An infinite capped chair honeycomb sheet of BCl, with a cell of 5.4 bohr and model ions

The sheet has two axes of 5.4 bohr at 120°, and each cell holds B at ±(1/3, 2/3, 0.5) and Cl at ±(1/3, 2/3, 4), given as two fractions of those axes and a height z in bohr. The atoms are clamped model ions, with Z = 3, r_c = 0.9 for B, and Z = 7, r_c = 0.74 for Cl. They repel as point charges, and attract an electron by −Z[erf(2r/r_c + 2) + erf(2r/r_c − 2)]/2r. Electrons, N = 20 per cell, move in all of three-dimensional space with kinetic energy p²/2 and repulsion 1/r (atomic units). Bound the ground-state energy per cell, e, in the limit of large periodic supercells.

Bounds are rounded outwards (lower ones down, upper ones up). Gaps and percentages come from the printed numbers.

From below. Replace the repulsion by erf(r/s)/r with s = 1.3, which is smaller and has a positive Fourier transform. Its energy then lies above its tangent at any reference charge (Onsager). Neutralize each ion by Gaussian clouds ∝ exp(−r²/w²), with the charges B 3 (w = 2); Cl 7 (w = 1.5). The electrons become independent, and a cloud of charge q adds q erf(r/√(w² + s²))/r to its ion's potential, which makes it short-ranged:

r | 0.4 | 0.8 | 2 | 4
B | 0.97 | −0.045 | −0.35 | −0.013
Cl | 2.2 | −1.4 | −0.54 | −0.0077

The constants per cell are −N/(s√π) = −8.680 for the electrons' self-energy, −25.486 for the clouds', and 2.543 from the leftover repulsions Σqq′ erfc(d/√(w² + w′² + s²))/d between sites at distance d. They come from these pairs, at unrounded d:

pair | d | number per cell | energy
B–B | 3.274 | 3 | 1.129
B–Cl | 3.500 | 2 | 0.948
B–B | 5.400 | 6 | 0.142
Cl–Cl | 5.400 | 6 | 0.117
B–Cl | 5.474 | 6 | 0.138
others | – | – | 0.069

Neumann walls can only lower the levels, so cut space at a centred slab of thickness 17. Outside it the potential exceeds −0.0022, so nothing there lies below the Fermi level, −0.0363. Each screened ion's potential is negative from the walls on, so adding its mirror images lowers the potential inside and makes it periodic. Those bands are certified with 1961 cosine and plane waves, where a Schur complement for the others costs 0.012, and on 121 k-points, where concavity in k costs 0.050. With both allowances they sum to at least −6.773, and the occupied ones, with all but the farthest waves' part of that complement, are:

band | near k = 0 | sampled range | electrons | energy
1 | −0.828 | −0.828 to −0.751 | 2 | −1.560
2 | −0.815 | −0.815 to −0.750 | 2 | −1.546
3 | −0.559 | −0.559 to −0.371 | 2 | −0.926
4 | −0.339 | −0.374 to −0.295 | 2 | −0.652
5 | −0.210 | −0.299 to −0.206 | 2 | −0.521
6 | −0.047 | −0.280 to −0.047 | 2 | −0.474
7 | −0.046 | −0.248 to −0.046 | 2 | −0.333
8 | −0.040 | −0.229 to −0.040 | 2 | −0.280
9 | −0.040 | −0.162 to −0.040 | 2 | −0.239
10 | 0.032 | −0.134 to 0.062 | 1.49 | −0.157
11 | 0.108 | −0.109 to 0.112 | 0.51 | −0.034
The energies total −6.722. Concavity, the farthest waves and rounding take off another 0.051.

From above. Take Bloch orbitals that vanish on the walls (1876 waves, periodic parts frozen around each of 36 k-points). Confining the electric field to the slab can only raise its energy (Thomson), which bounds the electrostatics by an Ewald sum over mirror images, whose cores only repel. The freezing damps exchange at separation r by no more than a factor 1 − (r/15)², and what lies beyond is negative and dropped.

trial state | kinetic | ions and Hartree ≤ | exchange ≤ | e ≤ | time
unpolarized | 12.794 | −37.643 | −6.760 | −31.60 | 73 s

The lower bound depends on the clouds as follows, each with its own s. The sums list the three constants in the order above, and gaps are relative to the trial state's exchange energy.

clouds | s | constants + bands | e ≥ | gap to −31.60, over 6.760 | time
points (w = 0) | 2.1 | −5.373 − 31.165 + 0.471 − 7.370 | −43.44 | 175% | 17 s
B 3 (w = 2); Cl 7 (w = 1.5) | 1.3 | −8.680 − 25.486 + 2.543 − 6.773 | −38.40 | 101% | 16 s
B 1.6 (w = 2) + 1.4 (w = 2.1); Cl 7 (w = 1.5) | 1.3 | −8.680 − 25.424 + 2.695 − 6.990 | −38.40 | 101% | 17 s

At fixed clouds, s trades two losses, measured here in the best trial state: the dropped repulsion erfc(r/s)/r, mirror images included, and the energy of the density's fluctuations about its mean.

s | dropped repulsion | fluctuations | constants + bands | e ≥
0.59 | 0.576 | 12.9 | −19.125 − 28.626 + 1.742 − 1.740 | −47.75
0.91 | 1.40 | 6.66 | −12.400 − 27.371 + 2.009 − 3.021 | −40.79
1.3 | 2.91 | 3.62 | −8.680 − 25.486 + 2.543 − 6.773 | −38.40
1.6 | 4.44 | 2.47 | −7.052 − 23.934 + 3.151 − 11.095 | −38.93
2 | 6.93 | 1.61 | −5.642 − 21.896 + 4.310 − 17.650 | −40.88

The walls can also be moved in. The spreads are the electrons' uncertified rms z.

slab | potential outside ≥ | e ≥ (Neumann) | spread | e ≤ (Dirichlet) | spread
13 | −0.22 | −39.31 | some at the floor | −31.15 | 3.50
15 | −0.026 | −38.44 | 3.59 | −31.55 | 3.56
17 | −0.0022 | −38.40 | 3.57 | −31.60 | 3.58

So −38.40 ≤ e ≤ −31.60, a gap of 0.340 per electron. Per cell it is 101% of the trial exchange energy and 22% of the upper bound's size. Narrowing the slab to 13 costs 0.91 below and 0.45 above, and there the proved floor outside, which is not sharp, limits the Fermi level. At s = 1.3 the two losses make up 42.8% and 53.2% of the gap, and the band sum's allowances 0.9%, which leaves 3.1% for the rest.